Moment hierarchy for the spin-1/2 Heisenberg model on a bond-depleted pyrochlore lattice, J = (−1, 0.5, 0.8)

Spins 1/2 sit on an infinite pyrochlore lattice with 1/4 of its bonds removed. Its 3D cell has eight sites (A1 to A3, B1, B2, C1 to C3), and A2(1,0,0) is A2 shifted by (1,0,0) cells. Each cell's 18 bonds form three symmetry classes:
class 1, J₁ = −1: A1–A2, A1–A2(1,0,0), A1–A3, A1–A3(0,1,0), A2–A3, A2–A3(−1,1,0) (making sheets)
class 2, J₂ = 0.5: A1–B1, A1–B2(0,1,0), A2–B1, A2–B2(−1,1,0), A3–B1, A3–B2 (making sheets)
class 3, J₃ = 0.8: B1–C1(1,0,1), B1–C2(0,0,1), B1–C3, B2–C1, B2–C2, B2–C3(0,−1,−1) (making sheets)
H = Σ J Sᵢ·Sⱼ counts each bond once, with ħ = 1. Bound the ground-state energy per site, e.

Bounds and proved ranges are rounded outwards (lower ends down, upper ends up). Gaps and percentages come from the printed numbers.

Let c₁, c₂, c₃ be the means of ⟨S·S⟩ over each class. Then e = −0.75 c₁ + 0.375 c₂ + 0.6 c₃. Squares give a first bound. Their four-spin terms cancel by S×S = iS, and an unbonded pair is given its extreme S·S.
Let S be B1's spin, and L₂ the sum over A1, A2, A3 and L₃ the sum over C1(1,0,1), C2(0,0,1), C3. For U = −3.23 S − 0.29 L₂ − 0.5 L₃ + iS×(0.58 L₂ + L₃) and V = 1.62 + S·(0.58 L₂ + L₃),
  0 ≤ U†·U + V² = 10.449075 + 6.8266 S·L₂ + 10.93 S·L₃ + 0.3364 L₂² + 1.16 L₂·L₃ + L₃².
On average S·L₂ = 3c₂, S·L₃ = 3c₃, L₂² = 2.25 + 6c₁, L₂·L₃ ≤ 2.25 and L₃² ≤ 3.75, so 2.0184 c₁ + 20.4798 c₂ + 32.79 c₃ ≥ −17.565975.
Multiplying by 0.0183 gives e ≥ −0.32146 + R, with the remainder R = −0.78694 c₁ + 0.00022 c₂ − 0.00006 c₃ (rounded away from zero). Since c₁ ≤ 1/4, c₂ ≥ −3/4 and c₃ ≤ 1/4, R ≥ −0.19692. So e ≥ −0.5184.

Any state bounds e from above. These repeat a unit along the given cell vectors, perhaps with commuting or disjoint gates on top, so that interval arithmetic can evaluate them on the infinite lattice.
optimized unit | repeated by | e ≤
eight unentangled spins | (1,0,0) (0,1,0) (0,0,1) | −0.4312
eight spins with 18 commuting gates exp(−iθSᶻSᶻ), one a bond, in local axes | (1,0,0) (0,1,0) (0,0,1) | −0.4963
one 16-site cluster | (1,0,0) (1,−1,1) (1,−2,0) | −0.4807
one 16-site cluster joined by four 4-site gates | (1,0,0) (1,−1,1) (1,−2,0) | −0.4999

The matrix ⟨P†Q⟩ over any list of operators is positive semidefinite in every state. A ground state averaged over symmetries keeps its energy, so entries can be equated under translations and 12 point operations, and many vanish or coincide by spin symmetries and time reversal. Optimizing over the remaining entries, or moments, is a semidefinite program, whose dual certificate is verified in interval arithmetic. Lists are centred on A1, B1 and C1, with 1 included, and reach is the sum of an operator's sites' distances from the centre, in bonds. For example, with A1, A2, B1 as sites 0 to 2, the matrix's real part, summed over components, includes
P \ Q | S₀ | S₁ | S₂ | iS₀×S₁ | iS₀×S₂
S₀ | 3/4 | c₁ | c₂ | −c₁ | −c₂
S₁ | c₁ | 3/4 | c₂ | c₁ | 0
S₂ | c₂ | c₂ | 3/4 | 0 | c₂
iS₀×S₁ | −c₁ | c₁ | 0 | 3/8 − (1/2)c₁ | (1/2)c₂
iS₀×S₂ | −c₂ | 0 | c₂ | (1/2)c₂ | 3/8 − (1/2)c₂

rung | operators added (how many at each centre) | moments | e ≥ | relative gap to −0.4999 | uncertified c₁, c₂, c₃ | seconds
1 | Sᵢ to reach 1 (7+7+3) | 11 | −1.2938 | 159% | 0.750, −0.750, −0.750 | <0.1
2 | Sᵢ to reach 3 (65+61+35) | 172 | −1.2938 | 159% | 0.750, −0.750, −0.750 | <0.1
3 | Sᵢ·Sⱼ on bonds to reach 3 (30+21+12) | 254 | −0.6125 | 23% | 0.250, −0.333, −0.500 | 0.1
4 | Sᵢ×Sⱼ on bonds to reach 3 (30+21+12) | 412 | −0.5244 | 4.9% | 0.245, −0.295, −0.382 | 0.2
5 | rank-2 SᵢSⱼ on bonds to reach 3 (30+21+12) | 412 | −0.5244 | 4.9% | 0.245, −0.295, −0.382 | 0.3
6 | products of spins two steps apart to reach 2 (81+72+33) | 831 | −0.5072 | 1.5% | 0.246, −0.272, −0.368 | 0.7
7 | three-spin products to reach 2 (60+60+4) | 1297 | −0.5062 | 1.3% | 0.246, −0.270, −0.368 | 1
8 | Sᵢ·Sⱼ on bonds to reach 4 (42+30+18); Sᵢ×Sⱼ on bonds to reach 5 (84+72+40); rank-2 SᵢSⱼ on bonds to reach 4 (42+30+18); products of spins two steps apart to reach 3 (189+126+33); three-spin products to reach 3 (140+112+44) | 4484 | −0.5039 | 0.80% | 0.246, −0.270, −0.364 | 35
Rank 2 is the symmetric traceless part of the tensor product, and pairs two steps apart get all three products. Three-spin products live on connected triples, as Sᵢ(Sⱼ·Sₖ) and Sᵢ·(Sⱼ×Sₖ). The levels of a six-arm star require 3c₂ + 3c₃ ≥ −2, but rungs 1, 2, 3, 4 and 5 have −4.500, −4.500, −2.499, −2.031 and −2.031. Rung 6 has −1.920.

Starting from rung 7's −0.5062, each group of operators is either dropped or extended by one shell, and the extensions' gains were used to choose rung 8:
operators | e ≥ if dropped | next reach (how many) | moments | e ≥ if extended
Sᵢ | −0.5107 | 4 (141+118+93) | 2626 | −0.5060
Sᵢ·Sⱼ on bonds | −0.5064 | 4 (42+30+18) | 1423 | −0.5062
Sᵢ×Sⱼ on bonds | −0.5098 | 4 (42+30+18) | 1544 | −0.5061
rank-2 SᵢSⱼ on bonds | −0.5062 | 4 (42+30+18) | 1670 | −0.5062
products of spins two steps apart | −0.5103 | 3 (189+126+33) | 2244 | −0.5061
three-spin products | −0.5072 | 3 (140+112+44) | 1817 | −0.5045
Dropping Sᵢ costs most, 0.0045 or 71% of that rung's gap. Of the extensions that were run, that of three-spin products gains most, 0.0017 or 27% of that rung's gap. Adding Sᵢ·Sⱼ on bonds gained 0.6813 at first, but only 0.0002 of that is lost by dropping them now.

Rung 8 raises the −0.5184 worked out above to −0.5039, with a separate certificate that isn't printed. So −0.5039 ≤ e ≤ −0.4999, which is 0.0687 to 0.0727 below the unentangled state's −0.4312. Quantum Monte Carlo on 1152 sites at temperature 1/40 gives an uncertified −0.5011 ± 0.0001, 70% of the way from the lower bound to the upper. Minimizing and maximizing a mean under rung 7 and e ≤ −0.4999 bounds it too.
symmetry-averaged mean | rung 8, uncertified | best trial state | proved range
c₁ | 0.246 | 0.244 | ≥ 0.235
c₂ | −0.270 | −0.269 | −0.318 to −0.210
c₃ | −0.364 | −0.360 | −0.391 to −0.332
S·S on A1–B2 (2 steps) | −0.203 | not run | −0.241 to −0.140
S·S on A1–C3 (2 steps) | 0.231 | not run | 0.190 to 0.245
S·S on A1–C2 (3 steps) | 0.224 | not run | ≥ 0.152
S·S on A1–A1(1,−1,0) (3 steps) | 0.241 | not run | not run
S·S on A1–C1(1,0,0) (4 steps) | 0.226 | not run | not run

At other values of J₃, rung 7 and a state with commuting gates, its repeating unit and angles chosen afresh for each row, give these bounds, beside the rung's uncertified means:
J₃ | e ≥ | e ≤ | relative gap | c₁ | c₂ | c₃ | S·S on A1–B2
0.2 | −0.3528 | −0.3459 | 2.0% | 0.24 | −0.34 | −0.29 | −0.23
0.4 | −0.4001 | −0.3935 | 1.7% | 0.24 | −0.31 | −0.33 | −0.22
0.6 | −0.4520 | −0.4441 | 1.8% | 0.24 | −0.29 | −0.35 | −0.21
1 | −0.5620 | −0.5493 | 2.3% | 0.25 | −0.25 | −0.38 | −0.19
1.2 | −0.6189 | −0.6028 | 2.7% | 0.25 | −0.24 | −0.38 | −0.18
1.6 | −0.7346 | −0.7108 | 3.3% | 0.25 | −0.22 | −0.39 | −0.17